Masses 1, 1 and 4 with charges 1, 1 and 1 in a 3D trap, at coupling 0.2

In the 3D continuum (ħ = 1), with no exchange symmetry imposed,
H = p₁²/2 + p₂²/2 + p₃²/8 + r₁²/2 + r₂²/2 + r₃²/2 + 0.2/r₁₂ + 0.2/r₁₃ + 0.2/r₂₃.
Bound the lowest energy E.

Final and intermediate bounds are rounded outwards (lower ones down, upper ones up), with their coefficients rounded in the safe direction. Gaps come from the printed bounds.

1. No repulsion. Dropping the positive repulsion leaves independent oscillators, so E ≥ (3/2)(1 + 1 + 1/2) = 3.75.

2. Tangents. By convexity in r², g/r ≥ 3g/(2d) − gr²/(2d³):
d = 1.8: 0.2/r₁₂ ≥ 0.16666 − 0.035r₁₂²/2
d = 1.6: 0.2/r₁₃ ≥ 0.1875 − 0.049r₁₃²/2
d = 1.6: 0.2/r₂₃ ≥ 0.1875 − 0.049r₂₃²/2
The potential is then at least 0.54166 + Σ Kᵢⱼrᵢ·rⱼ/2, with K = [0.916, 0.035, 0.049; 0.035, 0.916, 0.049; 0.049, 0.049, 0.902].

3. A sum of squares. For symmetric B and the mass matrix M, Σ ‖(∇ⱼ + (Br)ⱼ)ψ‖²/(2mⱼ) ≥ 0 says that the kinetic energy plus r·BM⁻¹Br/2 is at least (3/2)Σ Bᵢᵢ/mᵢ. B = [0.95, 0.02, 0.03; 0.02, 0.95, 0.03; 0.03, 0.03, 1.88] leaves
K − BM⁻¹B = [0.012875, −0.003225, 0.0058; −0.003225, 0.012875, 0.0058; 0.0058, 0.0058, 0.0166],
which is diagonally dominant, hence nonnegative. Dropping it, E ≥ 0.54166 + (3/2)(0.95 + 0.95 + 1.88/4) ≥ 4.0966.

4. A Gaussian trial state. In exp(−r·Cr/20), ⟨pᵢ²⟩ = 0.15Cᵢᵢ, and each Cartesian component has the covariance 5C⁻¹. A component of rᵢⱼ has the variance σ² = 5(C⁻¹ᵢᵢ + C⁻¹ⱼⱼ − 2C⁻¹ᵢⱼ), and ⟨1/rᵢⱼ⟩ = √(2/π)/σ. Take C = [9, 0, 0; 0, 9, 0; 0, 0, 18], whose leading minors are 9, 81, 1458, with C⁻¹ = [162, 0, 0; 0, 162, 0; 0, 0, 81]/1458.
Kinetic energy: 0.075(9 + 9 + 18/4) = 1.6875
Trap: (15/2)(162 + 162 + 81)/1458 ≤ 2.08334
Repulsion: √(583.2/π)·(0.2/√324 + 0.2/√243 + 0.2/√243) ≤ 0.50101
So E ≤ 1.6875 + 2.08334 + 0.50101 ≤ 4.2719.

Result: 4.0966 ≤ E ≤ 4.2719. The gap is 33.6% of the trial energy's rise above step 1, 0.5219.

Second case. With no exchange symmetry imposed,
H = p₁²/2 + p₂²/2 + p₃²/8 + r₁²/2 + r₂²/2 + r₃²/2 + 0.5/r₁₂ + 0.5/r₁₃ + 0.5/r₂₃.

1. No repulsion. As in the last case.

2. Tangents. By convexity in r², g/r ≥ 3g/(2d) − gr²/(2d³):
d = 2: 0.5/r₁₂ ≥ 0.375 − 0.063r₁₂²/2
d = 1.6: 0.5/r₁₃ ≥ 0.4687 − 0.123r₁₃²/2
d = 1.6: 0.5/r₂₃ ≥ 0.4687 − 0.123r₂₃²/2
The potential is then at least 1.3124 + Σ Kᵢⱼrᵢ·rⱼ/2, with K = [0.814, 0.063, 0.123; 0.063, 0.814, 0.123; 0.123, 0.123, 0.754].

3. A sum of squares. B = [0.89, 0.03, 0.09; 0.03, 0.89, 0.09; 0.09, 0.09, 1.71] leaves
K − BM⁻¹B = [0.018975, 0.007575, 0.001725; 0.007575, 0.018975, 0.001725; 0.001725, 0.001725, 0.006775],
which is diagonally dominant, hence nonnegative. Dropping it, E ≥ 1.3124 + (3/2)(0.89 + 0.89 + 1.71/4) ≥ 4.623.

4. A Gaussian trial state. Take C = [9, 1, 1; 1, 9, 1; 1, 1, 17], whose leading minors are 9, 80, 1344, with C⁻¹ = [152, −16, −8; −16, 152, −8; −8, −8, 80]/1344.
Kinetic energy: 0.075(9 + 9 + 17/4) ≤ 1.6688
Trap: (15/2)(152 + 152 + 80)/1344 ≤ 2.1429
Repulsion: √(537.6/π)·(0.5/√336 + 0.5/√248 + 0.5/√248) ≤ 1.1875
So E ≤ 1.6688 + 2.1429 + 1.1875 ≤ 5.000.

Result: 4.623 ≤ E ≤ 5.000. The gap is 30.2% of the trial energy's rise above step 1, 1.25.

Third case. With no exchange symmetry imposed,
H = p₁²/2 + p₂²/2 + p₃²/8 + r₁²/2 + r₂²/2 + r₃²/2 + 1/r₁₂ + 1/r₁₃ + 1/r₂₃.

1. No repulsion. As in the last case.

2. Tangents. By convexity in r², g/r ≥ 3g/(2d) − gr²/(2d³):
d = 2: 1/r₁₂ ≥ 0.75 − 0.125r₁₂²/2
d = 1.8: 1/r₁₃ ≥ 0.8333 − 0.172r₁₃²/2
d = 1.8: 1/r₂₃ ≥ 0.8333 − 0.172r₂₃²/2
The potential is then at least 2.4166 + Σ Kᵢⱼrᵢ·rⱼ/2, with K = [0.703, 0.125, 0.172; 0.125, 0.703, 0.172; 0.172, 0.172, 0.656].

3. A sum of squares. B = [0.82, 0.07, 0.13; 0.07, 0.82, 0.13; 0.13, 0.13, 1.56] leaves
K − BM⁻¹B = [0.021475, 0.005975, 0.0056; 0.005975, 0.021475, 0.0056; 0.0056, 0.0056, 0.0138],
which is diagonally dominant, hence nonnegative. Dropping it, E ≥ 2.4166 + (3/2)(0.82 + 0.82 + 1.56/4) ≥ 5.461.

4. A Gaussian trial state. Take C = [8, 1, 2; 1, 8, 2; 2, 2, 14], whose leading minors are 8, 63, 826, with C⁻¹ = [108, −10, −14; −10, 108, −14; −14, −14, 63]/826.
Kinetic energy: 0.075(8 + 8 + 14/4) = 1.4625
Trap: (15/2)(108 + 108 + 63)/826 ≤ 2.5333
Repulsion: √(330.4/π)·(1/√236 + 1/√199 + 1/√199) ≤ 2.1216
So E ≤ 1.4625 + 2.5333 + 2.1216 ≤ 6.118.

Result: 5.461 ≤ E ≤ 6.118. The gap is 27.7% of the trial energy's rise above step 1, 2.368.